Is there a gap in a chain of 4 species with biased exchange?

Each site of an infinite chain has the states |0⟩, |1⟩, |2⟩, |3⟩, and H = Σhᵢ, where hᵢ acts on 2 consecutive sites as 2P₁ + P₂ + 3P₃ + P₄ + 2P₅, with orthogonal projectors on
P₁: |02⟩ − 4|20⟩
P₂: |03⟩ − 4|30⟩
P₃: |12⟩ − 2|21⟩
P₄: |13⟩ − 2|31⟩
P₅: 3|23⟩ − |32⟩
Bound Δ, the infimum of the positive spectrum over all finite defects and domain walls between zero-energy states.

All bounds are rounded outwards (lower ones down, upper ones up). The percentage after “at least” comes from the printed bounds, and is rounded down.

The moves conserve the counts N(1), N(2) and N(3). Up to period 3, the repeating patterns on which no term acts are 0, 1, 2, 3, 01, 001 and 011.

Upper bounds. H maps a finite defect in such patterns only to other shapes and positions of it, and any positive level among these is at least Δ (z is the Bloch phase per step, tried at ±1). A search of hundreds of defects for low levels gave these examples:
- …000 2 000… only hops, in steps of 1. On it 17H = 34 − 8z − 8z⁻¹. At z = 1 this is 18/17.
- …000 3 000… only hops, in steps of 1. On it 17H = 17 − 4z − 4z⁻¹. At z = 1 this is 9/17.
- …111 3 111… only hops, in steps of 1. On it 5H = 5 − 2z − 2z⁻¹. At z = 1 this is 1/5.

On 3 sites, h₁+h₂ splits the strings on which it acts into connected classes. Those with the lowest nonzero levels are:
003 030 300 (and 1 more with this spectrum): [[1,−4,0], [−4,17,−4], [0,−4,16]]/17, eigenvalues 0, 13/17, 21/17
013 031 301: [[17,−34,0], [−34,73,−20], [0,−20,80]]/85, characteristic polynomial x(85x² − 170x + 81), eigenvalues 0, (85 − 2√85)/85, (85 + 2√85)/85
023 032 203 230 302 320: [[163,−51,−40,0,0,0], [−51,22,0,0,−20,0], [−40,0,165,−20,0,0], [0,0,−20,233,0,−51], [0,−20,0,0,90,−40], [0,0,0,−51,−40,177]]/85, eigenvalues 0, 0.892, 1.53, 1.95, 2.47, …
102 120 210: [[10,−40,0], [−40,211,−102], [0,−102,204]]/85, characteristic polynomial x(85x² − 425x + 414), eigenvalues 0, 1.33, 3.67
103 130 310: [[5,−20,0], [−20,97,−34], [0,−34,68]]/85, characteristic polynomial x(85x² − 170x + 69), eigenvalues 0, (85 − 4√85)/85, (85 + 4√85)/85
113 131 311 (and 1 more with this spectrum): [[1,−2,0], [−2,5,−2], [0,−2,4]]/5, eigenvalues 0, 3/5, 7/5
123 132 213 231 312 321: [[12,−3,−6,0,0,0], [−3,2,0,0,−2,0], [−6,0,13,−2,0,0], [0,0,−2,13,0,−3], [0,−2,0,0,7,−6], [0,0,0,−3,−6,13]]/5, characteristic polynomial x(25x⁵ − 300x⁴ + 1350x³ − 2802x² + 2633x − 882), eigenvalues 0, 0.762, 1.38, 2.44, 3.53, …

Lower bounds. Let εₘ be the least nonzero level of m consecutive terms with open ends. Terms more than 1 apart commute, so their products are ≥ 0, and ‖h‖ ≤ 3. Squaring the block and adding its translates, as Knabe did, then gives Δ ≥ (mεₘ − 3)/(m − 1), which no length below makes positive. A semidefinite program also finds a γ for which H² − γH splits into positive m-term pieces and positive distant products, so Δ ≥ γ.
m | largest matrix | εₘ ≥ | in the class of | unknowns in the program | γ | seconds
2 | 6 | 0.5661 | 103 | 5 | 0.199999 | 0.04
3 | 12 | 0.4098 | 1103 | – | not run | 0.03
4 | 30 | 0.3368 | 11103 | – | not run | 0.06
5 | 90 | 0.2966 | 111103 | – | not run | 0.3

A short certificate, checked exactly, is M = {h₁,h₂} + ΣᵢΣ_P aᵢ(P) g(P) Pᵢ ≥ 0, where h = Σg(P) P:
projector | g | a₁, a₂ | g − Σa
P₁, P₅ | 2 | 1/2, 13/10 | 1/5
P₂ | 1 | 1/4, 11/20 | 1/5
P₃ | 3 | 3/2, 13/10 | 1/5
P₄ | 1 | 2/5, 2/5 | 1/5
The anticommutators have total weight 1 at distance 1, as in H², and farther terms commute and have products ≥ 0. So the translates of M add up to at most H² − (1/5)H, and Δ ≥ 1/5. On the tightest classes of connected states on which a term acts, M is
003 030 300 (and 1 more with this spectrum): [[187,−828,320], [−828,3717,−1620], [320,−1620,1360]]/5780, eigenvalues 0, 0.0951, 0.816
012 021 201: [[663,−1446,480], [−1446,3182,−1160], [480,−1160,800]]/850, characteristic polynomial x(2890x² − 15793x + 6075), eigenvalues 0, 0.416, 5.05
013 031 301: [[136,−312,160], [−312,729,−420], [160,−420,400]]/1700, characteristic polynomial x(28900x² − 21505x + 1458), eigenvalues 0, 0.0754, 0.669
023 032 203 230 302 320: eigenvalues 0, 0.134, 0.450, 2.36, 3.59, …
103 130 310: [[55,−300,160], [−300,1656,−912], [160,−912,544]]/1700, eigenvalues 0, 0.0197, 1.31
112 121 211 (and 1 more with this spectrum): [[39,−114,72], [−114,345,−234], [72,−234,180]]/50, characteristic polynomial x(2500x² − 28200x + 9639), eigenvalues 0, 0.353, 10.9
113 131 311 (and 1 more with this spectrum): [[2,−6,4], [−6,18,−12], [4,−12,8]]/25, eigenvalues 0 (×2), 28/25
123 132 213 231 312 321: [[270,−63,−210,24,12,0], [−63,21,36,0,−24,24], [−210,36,232,−92,0,12], [24,0,−92,205,36,−111], [12,−24,0,36,103,−138], [0,24,12,−111,−138,209]]/50, eigenvalues 0, 0.0161, 0.435, 3.07, 7.13, …
223 232 322 (and 1 more with this spectrum): [[117,−93,18], [−93,94,−21], [18,−21,5]]/50, eigenvalues 0, 13/50, 203/50

The certificate meets the last defect's level, so Δ = 1/5 exactly. The level ε₅ exceeds Δ by at least 48%.